A sum of squares for an Anderson impurity model on the complete bipartite graph of 3 + 3 sites

The operator cᵢσ removes an electron of spin σ, with nᵢσ = c†ᵢσcᵢσ and nᵢ = nᵢ↑ + nᵢ↓. Summing over both spins, over all sites and over the bonds 1–4, 1–5, 1–6, 2–4, 2–5, 2–6, 3–4, 3–5, 3–6, H = −Σ t(c†ᵢσcⱼσ + h.c.) + Σ U nᵢ↑nᵢ↓ + Σ ε nᵢ. There are N particles. Enclose the lowest eigenvalue E₀ for
  (a) t = 1 on 1–5, 2–5, 3–5 and 3 elsewhere; U = 8 on site 1 and 0 elsewhere; ε = −3 on site 1 and 0 elsewhere; N = 2
  (b) t = 3; U = 4 on site 1 and 0 elsewhere; ε = −3 on site 1 and 0 elsewhere; N = 2

Bounds are rounded outwards (lower ones down, upper ones up). Unless stated otherwise, percentages come from the rounded numbers as printed.

(a) The aim is to write the energy as a constant plus squares A†A, whose means cannot be negative. H is unchanged by complex conjugation, ↑ ↔ ↓ and the site permutations (2 3) and (4 6). Average the ground state over the group that these generate, and write ≃ between operators that then have equal means. Then H ≃ −6n₁↑ − 24c†₁↑c₄↑ − 4c†₁↑c₅↑ − 48c†₂↑c₄↑ − 8c†₂↑c₅↑ + 8n₁↑n₁↓. Take
  A₁ = 3n₅↓ − c†₅↓c₃↓ (a G condition, as squares of one-body operators are called)
    A₁†A₁ = n₃↓ + 9n₅↓ − n₃↓n₅↓ − (3c†₃↓c₅↓ + h.c.) ≃ n₂↑ + 9n₅↑ − 6c†₂↑c₅↑ − n₂↑n₅↑
  A₂ = 2n₅↓ − c†₅↓c₁↓ (a G condition)
    A₂†A₂ = n₁↓ + 4n₅↓ − n₁↓n₅↓ − (2c†₁↓c₅↓ + h.c.) ≃ n₁↑ + 4n₅↑ − 4c†₁↑c₅↑ − n₁↑n₅↑
  A₃ = 4n₂↓ − 3c†₂↓c₄↓ (a G condition)
    A₃†A₃ = 16n₂↓ + 9n₄↓ − 9n₂↓n₄↓ − (12c†₂↓c₄↓ + h.c.) ≃ 16n₂↑ + 9n₄↑ − 24c†₂↑c₄↑ − 9n₂↑n₄↑
  A₄ = 4n₁↑ − 5c†₁↑c₆↑ (a G condition)
    A₄†A₄ = 16n₁↑ + 25n₆↑ − 25n₁↑n₆↑ − (20c†₁↑c₆↑ + h.c.) ≃ 16n₁↑ + 25n₄↑ − 40c†₁↑c₄↑ − 25n₁↑n₄↑
  (Σn − 2) ≃ −2 + 2n₁↑ + 4n₂↑ + 4n₄↑ + 2n₅↑, whose mean is 0
Let W = 40A₁†A₁ + 30A₂†A₂ + 60A₃†A₃ + 18A₄†A₄ − 249(Σn − 2), and compare it with the energy term by term:
operator | coefficient in W | in 30H
c†₁↑c₄↑ | 18·(−40) = −720 | −720
c†₁↑c₅↑ | 30·(−4) = −120 | −120
c†₂↑c₄↑ | 60·(−24) = −1440 | −1440
c†₂↑c₅↑ | 40·(−6) = −240 | −240
n₁↑n₁↓ | 0 | 240
n₁↑ | 30 + 18·16 − 249·2 = −180 | −180
n₅↑ | 40·9 + 30·4 − 249·2 = −18 | 0
n₂↑ | 40 + 60·16 − 249·4 = 4 | 0
n₂↑n₅↑ | 40·(−1) = −40 | 0
n₁↑n₅↑ | 30·(−1) = −30 | 0
n₄↑ | 60·9 + 18·25 − 249·4 = −6 | 0
n₂↑n₄↑ | 60·(−9) = −540 | 0
n₁↑n₄↑ | 18·(−25) = −450 | 0
1 | −249·(−2) = 498 | 0
So 30H ≃ W − 498 − 4n₂↑ + 6n₄↑ + 18n₅↑ + 240n₁↑n₁↓ + 450n₁↑n₄↑ + 30n₁↑n₅↑ + 540n₂↑n₄↑ + 40n₂↑n₅↑. As ⟨W⟩ ≥ 0 and products of n's have means in [0, 1] and the other terms in [−½, ½], E₀ ≥ (−498 − 4)/30 = −251/15 ≥ −16.7334.

For an upper bound, fill the orbital (4, 3, 3, 4, 1, 4) with both spins. Then γᵢⱼ = ⟨c†ᵢcⱼ⟩ for one spin is the sum of vᵢvⱼ/|v|² over the orbitals v, so γ₁₁ = γ₄₄ = γ₆₆ = γ₁₄ = γ₁₆ = 16/67, γ₂₂ = γ₃₃ = 9/67, γ₅₅ = 1/67, γ₁₅ = 4/67, γ₂₄ = γ₂₆ = γ₃₄ = γ₃₆ = 12/67, γ₂₅ = γ₃₅ = 3/67. By Wick's theorem, ⟨nᵢnⱼ⟩ = γᵢᵢγⱼⱼ − γᵢⱼ², without the last term for opposite spins, so ⟨n₁↑n₁↓⟩ = 256/4489. This gives −24·(16/67) − 4·(4/67) − 48·(12/67) − 8·(3/67) = −1000/67 from the hopping, 8·(256/4489) = 2048/4489 from the interaction and −6·(16/67) = −96/67 from the site terms. So ⟨H⟩ ≤ −15.9019.

Hence −16.7334 ≤ E₀ ≤ −15.9019, a gap of 5.6% of the energy that the trial state gains by hopping (14.925). Numerically (uncertified) E₀ ≈ −16.0600, so the lower bound has 81% of the slack. Of the unrounded lower bound's slack in the ground state, in shares rounded to add up, the squares in turn hold 2%, 5%, 4%, 30%, and the leftover terms 59%.

(b) H is unchanged by complex conjugation, ↑ ↔ ↓ and the site permutations (4 5 6), (2 3) and (4 5). Average the ground state over the group that these generate, and write ≃ between operators that then have equal means. Then H ≃ −6n₁↑ − 36c†₁↑c₄↑ − 72c†₂↑c₄↑ + 4n₁↑n₁↓. Take
  A₁ = n₆↓ − c†₆↓c₃↓ (a G condition)
    A₁†A₁ = n₃↓ + n₆↓ − n₃↓n₆↓ − (c†₃↓c₆↓ + h.c.) ≃ n₂↑ + n₄↑ − 2c†₂↑c₄↑ − n₂↑n₄↑
  A₂ = 4n₅↑ − 3c†₅↑c₁↑ (a G condition)
    A₂†A₂ = 9n₁↑ + 16n₅↑ − 9n₁↑n₅↑ − (12c†₁↑c₅↑ + h.c.) ≃ 9n₁↑ + 16n₄↑ − 24c†₁↑c₄↑ − 9n₁↑n₄↑
  (Σn − 2) ≃ −2 + 2n₁↑ + 4n₂↑ + 6n₄↑, whose mean is 0
Let W = 72A₁†A₁ + 3A₂†A₂ − 20(Σn − 2):
operator | in W | in 2H
c†₁↑c₄↑ | 3·(−24) = −72 | −72
c†₂↑c₄↑ | 72·(−2) = −144 | −144
n₁↑n₁↓ | 0 | 8
n₁↑ | 3·9 − 20·2 = −13 | −12
n₄↑ | 72 + 3·16 − 20·6 = 0 | 0
n₂↑ | 72 − 20·4 = −8 | 0
n₂↑n₄↑ | 72·(−1) = −72 | 0
n₁↑n₄↑ | 3·(−9) = −27 | 0
1 | −20·(−2) = 40 | 0
So 2H ≃ W − 40 + n₁↑ + 8n₂↑ + 8n₁↑n₁↓ + 27n₁↑n₄↑ + 72n₂↑n₄↑. Thus E₀ ≥ −20.

For an upper bound, fill the orbital (4, 3, 3, 3, 3, 3) with both spins. Then γ₁₁ = 16/61, γ₂₂ = γ₃₃ = γ₄₄ = γ₅₅ = γ₆₆ = γ₂₄ = γ₂₅ = γ₂₆ = γ₃₄ = γ₃₅ = γ₃₆ = 9/61, γ₁₄ = γ₁₅ = γ₁₆ = 12/61. By Wick's theorem, ⟨n₁↑n₁↓⟩ = 256/3721. This gives −36·(12/61) − 72·(9/61) = −1080/61 from the hopping, 4·(256/3721) = 1024/3721 from the interaction and −6·(16/61) = −96/61 from the site terms. So ⟨H⟩ ≤ −19.0034.

Hence −20 ≤ E₀ ≤ −19.0034, a gap of 5.6% of the energy that the trial state gains by hopping (17.705). Numerically E₀ ≈ −19.0701, so the lower bound has 93% of the slack. The squares hold 1%, 5%, and the leftover terms 94%.